A ladder of bounds on the lowest ¹A₁, ³B₂ and ¹B₂ levels of LiHe₂⁵⁺ (isosceles triangle with apex angle 120°, R = 0.6 bohr)

Two electrons move in the continuum around fixed nuclei: He(1) and He(2) are each a distance R from Li, at an angle of 120°, where R = 0.6. In atomic units Ĥ = h₁ + h₂ + 1/r₁₂, with h = −∇²/2 − 2/r_He(1) − 3/r_Li − 2/r_He(2). Energies omit the nuclear repulsion, 2·6/0.6 + 4/1.0392 ≈ 23.849. The point group is C2v, with He(1) at (0, 0.52, −0.13), Li at (0, 0, 0.17) and He(2) at (0, −0.52, −0.13). In each of the sectors ¹A₁ (totally symmetric), ³B₂ (transforming like y) and ¹B₂, the levels are E₀ ≤ E₁ ≤ …, with each multiplet counted once. Enclose E₀.

Bounds are rounded outwards (lower ones and ρ down, upper ones up). Percentage gaps come from the printed numbers.

The simplest bound unites the centres. With the hydrogen-like g_A = −∇²/2 − 7/r_A, h = (2/7)g_He(1) + (3/7)g_Li + (2/7)g_He(2), so dropping the repulsion and filling each g's shells gives at least −49 for singlets (1s²) and −30.625 for triplets (1s 2s). The states of h below −1.18 are counted by the eigenvalues above 1 of its Birman–Schwinger kernel. Expanding that in 1950 Sturmians, with a bound on the rest, shows that eigenvalue number 31 is at most 0.944, so there are only 30: 13×a₁ + 7×b₂ + 7×b₁ + 3×a₂. Gaussian orbitals |i⟩ approximate those, and 5×a₁ + 2×b₂ + a₂ + 2×b₁ more allow for correlation. Bounds on their residuals prove h ≥ Σ eᵢ|i⟩⟨i| − 1.18(1 − P), where P projects on all 40. These are the main ones used below, with their radius about the centre of charge, their mean inverse distance from each kind of centre (which shows where they sit) and their e:

orbital | √⟨r²⟩ | ⟨1/r_He(1)⟩ | ⟨1/r_Li⟩ | e
1a₁ | 0.503 | 1.80 | 3.16 | −11.170
1b₂ | 0.811 | 1.90 | 1.48 | −6.626
2a₁ | 0.914 | 1.33 | 1.63 | −5.370
3a₁ | 1.3 | 0.91 | 1.22 | −4.119
4a₁ | 1.5 | 0.97 | 0.85 | −3.038
2b₂ | 1.6 | 0.81 | 0.79 | −2.825
3b₂ | 1.9 | 0.75 | 0.70 | −2.716
4b₂ | 2.8 | 0.46 | 0.46 | −1.576

¹A₁ has 18·19/2 (a₁⊗a₁) + 9·10/2 (b₂⊗b₂) + 9·10/2 (b₁⊗b₁) + 4·5/2 (a₂⊗a₂) = 271 configurations. ³B₂ has 18·9 (a₁⊗b₂) + 9·4 (b₁⊗a₂) = 198 configurations. ¹B₂ has 18·9 (a₁⊗b₂) + 9·4 (b₁⊗a₂) = 198 configurations. Without repulsion a configuration has its bare energy, the sum of its e. A state with an electron outside P is only known to lie above −11.170 − 1.18 = −12.350, a ceiling on every bound from these orbitals. Bazley's projection restores part of the repulsion: by Cauchy–Schwarz, 1/r₁₂ is at least the operator that is (Q r₁₂ Q)⁻¹ on a set Q of configurations and 0 elsewhere, so that replacement lowers every level.

Alone in Q, a configuration is lifted by 1/⟨r₁₂⟩, which is less than its true ⟨1/r₁₂⟩, while the others stay at their bare energies. The lowest few are:

sector | configuration | bare | ⟨r₁₂⟩ | bare + 1/⟨r₁₂⟩ | ⟨1/r₁₂⟩
¹A₁ | (1a₁)² | −11.170 − 11.170 = −22.340 | 0.6386 | −20.77 | 2.08
¹A₁ | 1a₁ 2a₁ | −11.170 − 5.370 = −16.540 | 0.8928 | −15.42 | 1.55
¹A₁ | 1a₁ 3a₁ | −11.170 − 4.119 = −15.289 | 1.276 | −14.51 | 1.12
¹A₁ | 1a₁ 4a₁ | −11.170 − 3.038 = −14.208 | 1.445 | −13.52 | 0.882
³B₂ | 1a₁ 1b₂ | −11.170 − 6.626 = −17.796 | 0.9947 | −16.79 | 1.17
³B₂ | 1a₁ 2b₂ | −11.170 − 2.825 = −13.995 | 1.559 | −13.35 | 0.762
³B₂ | 1a₁ 3b₂ | −11.170 − 2.716 = −13.886 | 1.870 | −13.35 | 0.646
³B₂ | 1a₁ 4b₂ | −11.170 − 1.576 = −12.746 | 2.674 | −12.37 | 0.451
¹B₂ | 1a₁ 1b₂ | −11.170 − 6.626 = −17.796 | 0.7679 | −16.49 | 1.71
¹B₂ | 1a₁ 2b₂ | −11.170 − 2.825 = −13.995 | 1.553 | −13.35 | 0.798
¹B₂ | 1a₁ 3b₂ | −11.170 − 2.716 = −13.886 | 1.857 | −13.35 | 0.720
¹B₂ | 1a₁ 4b₂ | −11.170 − 1.576 = −12.746 | 2.673 | −12.37 | 0.458

With Q made of all configurations of the lowest orbitals (150 s in all), each sector's first two levels are bounded as follows:

orbitals | size of Q in ¹A₁ | E₀ ≥ | E₁ ≥ | size of Q in ³B₂ | E₀ ≥ | E₁ ≥ | size of Q in ¹B₂ | E₀ ≥ | E₁ ≥
1 | 1 | −20.775 | −16.540 | 0 | −17.796 | −13.995 | 0 | −17.796 | −13.995
2 | 2 | −20.747 | −16.540 | 1 | −16.791 | −13.995 | 1 | −16.494 | −13.995
3 | 4 | −20.718 | −15.390 | 2 | −16.785 | −13.995 | 2 | −16.489 | −13.995
4 | 5 | −20.711 | −15.390 | 2 | −16.785 | −13.995 | 2 | −16.489 | −13.995
6 | 12 | −20.666 | −15.381 | 4 | −16.760 | −13.995 | 4 | −16.476 | −13.995
9 | 18 | −20.661 | −15.374 | 13 | −16.742 | −13.377 | 13 | −16.432 | −13.361
13 | 34 | −20.652 | −15.331 | 21 | −16.741 | −13.377 | 21 | −16.431 | −13.360
30 | 153 | −20.631 | −15.313 | 112 | −16.730 | −13.356 | 112 | −16.413 | −13.339
35 | 202 | −20.611 | −15.253 | 152 | −16.721 | −13.345 | 152 | −16.373 | −13.322
40 | 271 | −20.491 | −15.189 | 198 | −16.675 | −13.324 | 198 | −16.282 | −13.297

For a normalized ψ of K symmetrized correlated Gaussians, λ = ⟨Ĥ⟩ is an upper bound and r = (Ĥ − λ)ψ is the residual. If λ < ρ ≤ E₁, then (Ĥ − E₀)(Ĥ − ρ) ≥ 0, which gives Temple's E₀ ≥ λ − ‖r‖²/(ρ − λ). Even with half its kinetic energy, h is certified to stay above −16.2. So with T the electrons' kinetic energy and any s > 0, Ĥ + c ≥ (T + s)/2 for c = 32.4 + s/2. Dividing the product by Ĥ + c discounts the residual's short wavelengths, and gives the weighted bound E₀ ≥ λ − μ(ρ + c)/(ρ − λ) for a certified μ ≥ 2⟨r|(T + s)⁻¹|r⟩. Both norms are rounded up far enough to cover the rounding of λ.

¹A₁ has ρ = −15.189, s = 5 and c = 34.9:

K | λ | ‖r‖² | μ | Temple's bound | weighted bound | seconds
4 | −20.284 | 33.3 | 0.203 | −26.82 | −21.070 | 0.1
8 | −20.341 | 21.7 | 0.0674 | −24.56 | −20.599 | 0.2
16 | −20.3667 | 13.1 | 0.0151 | −22.90 | −20.4242 | 0.7
32 | −20.37174 | 5.09 | 0.00207 | −21.354 | −20.37962 | 1.5
64 | −20.372448 | 2.09 | 0.000191 | −20.776 | −20.373175 | 3.9
128 | −20.3725124 | 0.942 | 1.88×10⁻⁵ | −20.555 | −20.3725839 | 14
256 | −20.37251842 | 0.377 | 2.13×10⁻⁶ | −20.4453 | −20.37252652 | 53

In the last row ρ − λ = 5.18351842, so the weighted bound subtracts 2.13×10⁻⁶·19.711/5.18351842 ≤ 0.00000810.

³B₂ has ρ = −13.324, s = 10 and c = 37.4:

K | λ | ‖r‖² | μ | Temple's bound | weighted bound | seconds
4 | −16.525 | 28.3 | 0.244 | −25.37 | −18.361 | 0.09
8 | −16.614 | 16.6 | 0.0789 | −21.66 | −17.192 | 0.2
16 | −16.647 | 8.74 | 0.0170 | −19.28 | −16.771 | 0.5
32 | −16.6547 | 5.04 | 0.00253 | −18.17 | −16.6730 | 1.3
64 | −16.65572 | 1.74 | 0.000267 | −17.178 | −16.65765 | 3.9
128 | −16.655812 | 0.618 | 2.97×10⁻⁵ | −16.842 | −16.656027 | 13
256 | −16.6558221 | 0.327 | 4.82×10⁻⁶ | −16.7540 | −16.6558570 | 49

In the last row ρ − λ = 3.3318221, so the weighted bound subtracts 4.82×10⁻⁶·24.076/3.3318221 ≤ 0.0000349.

¹B₂ has ρ = −13.297, s = 10 and c = 37.4:

K | λ | ‖r‖² | μ | Temple's bound | weighted bound | seconds
4 | −16.043 | 30.0 | 0.269 | −27.0 | −18.405 | 0.08
8 | −16.149 | 21.7 | 0.0872 | −23.76 | −16.886 | 0.2
16 | −16.179 | 12.5 | 0.0207 | −20.52 | −16.353 | 0.5
32 | −16.1875 | 5.92 | 0.00320 | −18.24 | −16.2142 | 1.3
64 | −16.18871 | 2.26 | 0.000356 | −16.971 | −16.19168 | 3.7
128 | −16.188838 | 0.760 | 3.92×10⁻⁵ | −16.452 | −16.189165 | 13
256 | −16.1888505 | 0.399 | 6.19×10⁻⁶ | −16.327 | −16.1889021 | 49

In the last row ρ − λ = 2.8918505, so the weighted bound subtracts 6.19×10⁻⁶·24.103/2.8918505 ≤ 0.0000516.

Here are the lower bounds together. In brackets is each one's gap to the best upper bound, relative to the ionization energy (the ion's ground energy, from a separate trial function, less this level's upper bound: −11.168 + 20.372 = 9.204 for ¹A₁, −11.168 + 16.655 = 5.487 for ³B₂, −11.168 + 16.188 = 5.020 for ¹B₂).

method | ¹A₁ | ³B₂ | ¹B₂
united centres | −49 (311%) | −30.625 (255%) | −49 (654%)
bare | −22.340 (21%) | −17.796 (21%) | −17.796 (32%)
Bazley, one configuration | −20.775 (4.4%) | −16.791 (2.5%) | −16.494 (6.1%)
Bazley, 40 orbitals | −20.491 (1.3%) | −16.675 (0.35%) | −16.282 (1.9%)
Temple | −20.4453 (0.79%) | −16.7540 (1.8%) | −16.327 (2.8%)
weighted | −20.37252652 (0.000088%) | −16.6558570 (0.00064%) | −16.1889021 (0.0010%)
E₀ ∈ | [−20.37252652, −20.37251842] | [−16.6558570, −16.6558221] | [−16.1889021, −16.1888505]

³B₂ − ¹A₁ is in [3.71666142, 3.71670442], and the first row whose bound on ³B₂ proves that order is "bare". ¹B₂ − ¹A₁ is in [4.18361632, 4.18367602], and the first row whose bound on ¹B₂ proves that order is "bare". Adding at least 23.849 for the centres puts ¹A₁ above 3.476, at least 10.698 above separated ground-state Li⁺ + He²⁺ + He²⁺ (at most −(3 − 5/16)² ≤ −7.222, by a screened 1s² trial function). Adding at least 23.849 for the centres puts ³B₂ above 7.193, at least 13.693 above separated ground-state Li²⁺ + He⁺ + He²⁺ (−9/2 − 2 = −6.5). The lowest triplet is ³B₂, as the same methods give ³A₁ ≥ −15.468, ³B₁ ≥ −14.946 and ³A₂ ≥ −13.217. The last trial functions have these means, which are not bounds (Σ runs over the electrons, and equivalent centres are averaged):

state | kinetic energy | r₁₂ | 1/r₁₂ | Σ1/r_He(1) | Σ1/r_Li
¹A₁ | 9.857 | 0.702 | 1.857 | 3.573 | 5.931
³B₂ | 10.298 | 1.04 | 1.110 | 3.639 | 4.502
¹B₂ | 10.079 | 0.865 | 1.499 | 3.516 | 4.567